Random springs in a harmonic comb: the zero-point energy

Atoms of mass 1 on the infinite comb (a backbone of A sites, each with one B site hanging from it) have one displacement x each. An A site (1/2 of all) has 2 backbone bonds and 1 tooth bond, and a B site has 1 tooth bond. A bond costs ½K(x_i − x_j)², with K = 1 (backbone) and 1 (tooth), and each site has a tether x². Independently, with probability 1/2, each backbone bond has its stiffness multiplied by 3.
Bound the quantum ground-state energy per atom, e, with ħ = 1.

Bounds and ranges, including those in percent, are rounded outwards (lower ends down, upper ends up). Gaps and other percentages come from the printed bounds.

Let ξ = 1 or 3 be the factor on a backbone bond's stiffness, so that ξ_k = ⟨ξᵏ⟩ = 2, 5, 14, 41. With D the force-constant matrix in mass-weighted coordinates, e = ½ tr √D per atom. This is 0.977380 to 0.977381 if every ξ = 1, and 1.153087 to 1.153088 if every ξ = 3. It is jointly concave in the ξ's and, as a trace norm, jointly convex in their square roots. By Jensen's inequality, the uniform crystal with ξ = 2 gives e ≤ 1.0725, and that with ξ = 1.866 ≤ ⟨√ξ⟩² gives e ≥ 1.0607. Raising one ξ lowers D^(−1/2), and with it the slope of e in any other, so e is also concave in the probability. Two pure domains thus give e ≥ 1/2 × 0.977380 + 1/2 × 1.153087 ≥ 1.0652.

At most μ₀ = 1 mode per atom can have ω > 0. The moments μ_k = tr Dᵏ per atom are sums over closed walks on the springs. Staying on one has the weight K(1/m_i + 1/m_j), and stepping to another at the same atom ±K/m (a tether is a spring with one end fixed). Using one backbone bond j times brings a factor ξ_j:
μ₁ = 3 + ξ₁ = 5
μ₂ = 10 + 6ξ₁ + 2ξ₂ + ξ₁² = 36
μ₃ = 36 + 30ξ₁ + 18ξ₂ + 9ξ₁² + 4ξ₃ + 6ξ₁ξ₂ = 338
μ₄ = 136 + 144ξ₁ + 116ξ₂ + 58ξ₁² + 48ξ₃ + 72ξ₁ξ₂ + 8ξ₄ + 16ξ₁ξ₃ + 9ξ₂² + 2ξ₁²ξ₂ = 3669

Now 2e sums ω over the modes, and μ_k sums ω²ᵏ. By Hölder's inequality, e ≤ ½√(μ₀μ₁) ≤ 1.1181 and e ≥ ½√(μ₁³/μ₂) ≥ 0.9316. Polynomials that are nonnegative for ω ≥ 0 and have no odd power beyond ω, summed over the modes, do better:
(ω − 2)²(ω − 3.5)²(ω² + 11ω + 37.25) = ω⁶ − 39.5ω⁴ + 850.3125ω² − 2329.25ω + 1825.25 ≥ 0, so 4658.5e ≤ 1825.25μ₀ + 850.3125μ₁ − 39.5μ₂ + μ₃, or e ≤ 1.0718.
ω(ω − 2)²(ω − 4)²(11ω³ + 132ω² + 556ω + 864) = 11ω⁸ − 456ω⁶ + 6576ω⁴ − 47360ω² + 55296ω ≥ 0, so 110592e ≥ 47360μ₁ − 6576μ₂ + 456μ₃ − 11μ₄, or e ≥ 1.0293.

Such polynomials with n double roots need the moments up to μ_2n, and the best roots are Gauss nodes. The moments are exact, from an expansion in the fluctuations of ξ with the listed number of terms.
n | μ_2n/μ_(2n−1) | terms | e ≥ | e ≤ | gap/upper bound | seconds from n − 1 to n
2 | 10.9 | 39 | 1.0466 | 1.0704 | 2.2% | 0.003
3 | 12.2 | 119 | 1.0633 | 1.0674 | 0.38% | 0.004
4 | 12.8 | 308 | 1.06640 | 1.06705 | 0.061% | 0.006
5 | 13.1 | 732 | 1.066862 | 1.067008 | 0.014% | 0.008
6 | 13.4 | 1652 | 1.066968 | 1.067000 | 0.0030% | 0.01
7 | 13.6 | 3604 | 1.066990 | 1.066998 | 0.00075% | 0.03
In all, 1.066990 ≤ e ≤ 1.066998.

The random mixture lies 0.164% to 0.166% above two pure domains. At other probabilities, with n = 15:
probability | μ₁ | μ₂ | e ≥ | e ≤ | excess over domains
0.1 | 4.2 | 22.24 | 0.995569 | 0.995570 | 0.062% to 0.063%
0.25 | 4.5 | 27.25 | 1.022608 | 1.022609 | 0.127% to 0.128%
0.75 | 5.5 | 45.25 | 1.110506 | 1.110507 | 0.121% to 0.122%
0.9 | 5.8 | 51.04 | 1.136169 | 1.136170 | 0.057% to 0.058%